Entropy of multiple bonds with restricted valence on the square lattice

Each edge of the infinite square lattice has a bond order from 0 to 3, and the four orders at a vertex must sum to 5. All such assignments have weight 1. Bound κ = lim Z^(1/N), where Z sums these weights on a rectangle of N vertices, with the outgoing edges free. The entropy per vertex is ln κ.

Bounds are rounded outwards (lower ones down, upper ones up), and the gaps between them come from the printed numbers.

Let λₙ and μₙ be the growth factors of Z per row on an open strip and on a cylinder, with rows of n vertices. Building Z column by column instead uses a matrix S that is symmetric, because the weights are mirror symmetric. Rayleigh's principle for S, with half of a strip as trial vector, gives κ^(n−m) ≥ λₙ/λₘ for even m < n, and tr Sⁿ gives κⁿ ≤ μₙ for even n (Calkin–Wilf).

Each growth factor is the top eigenvalue of a transfer matrix T, in which a row stands for the n edges that lead to the next. Rows equivalent under spatial symmetry form one class. Entry (i, j) sums the weights of all rows of class j that can follow one of class i. Rows that are forbidden, or that nothing can follow, are left out.

With no vertices a row is one free edge, so λ₀ = 4.
Strip of 1, on 0, 1, 2, 3: T = [2 3 4 3; 3 4 3 2; 4 3 2 1; 3 2 1 0] has the characteristic factor x⁴ − 8x³ − 28x² + 16x + 4, so λ₁ ≈ 10.515.
Strip of 2, on 00, 01, 02, 03, 11, 12, 13, 22, 23, 33: T = [2 4 4 2 3 6 4 4 6 3; 2 5 4 2 3 6 4 3 5 2; 2 4 4 3 2 4 3 2 3 1; 1 2 3 3 1 2 2 1 1 0; 3 6 4 2 4 6 4 3 4 2; 3 6 4 2 3 5 3 2 3 1; 2 4 3 2 2 3 2 1 1 0; 4 6 4 2 3 4 2 2 2 1; 3 5 3 1 2 3 1 1 1 0; 3 4 2 0 2 2 0 1 0 0] maps (27, 26, 20, 11, 28, 24, 15, 23, 16, 12) to (772, 747, 574, 317, 812, 694, 437, 666, 464, 352), so 772/27 ≤ λ₂ ≤ 352/12. Numerically, λ₂ ≈ 28.858.
Cylinder of 2, joined both ways round, on 00, 01, 02, 03, 11, 12, 13, 22, 23, 33: T = [2 0 0 0 3 0 0 4 0 3; 0 3 0 0 0 4 0 0 3 0; 0 0 4 0 0 0 3 0 0 0; 0 0 0 3 0 0 0 0 0 0; 3 0 0 0 4 0 0 3 0 2; 0 4 0 0 0 3 0 0 2 0; 0 0 3 0 0 0 2 0 0 0; 4 0 0 0 3 0 0 2 0 1; 0 3 0 0 0 2 0 0 1 0; 3 0 0 0 2 0 0 1 0 0] has the characteristic factor x⁴ − 8x³ − 28x² + 16x + 4, so μ₂ ≈ 10.515.

Each eigenvalue lies between a Rayleigh quotient and the largest ratio (Tv)ᵢ/vᵢ of a positive vector (Collatz–Wielandt), and what follows uses those enclosures unrounded, or the exact values. The table takes the best m, and gives the least gap so far in ln κ over the entropy, Δ ≈ 1.0 per vertex. The time at n = 5 includes finding μ₅.
n | m | κ ≥ | κ ≤ | gap/Δ | time
1 | 0 | 2.6286 | – | – | <0.01 s
2 | 0 | 2.6859 | 3.2427 | 19% | <0.01 s
3 | 2 | 2.7563 | – | 16% | <0.01 s
4 | 2 | 2.7616 | 2.8773 | 4.1% | <0.01 s
5 | 4 | 2.7715 | – | 3.7% | 0.02 s
6 | 4 | 2.7730 | 2.8233 | 1.8% | 0.1 s
7 | 6 | 2.7763 | – | 1.7% | 0.08 s
8 | 6 | 2.7770 | 2.8052 | 1.0% | 2 s
9 | 8 | 2.7785 | – | 0.96% | 3 s

Parity matters here: μ₃^(1/3) = 2.694 is below κ.

Altogether 2.7785 ≤ κ ≤ 2.8052, so 1.0219 ≤ ln κ ≤ 1.0315. With activities exp(∓0.2/2) for state 3, μ₈ gives κ ≤ 2.7400 and κ ≤ 2.8758. By convexity, with κ ≥ 2.7785, its share ρ of the edges obeys 0.06 ≤ ρ ≤ 0.18.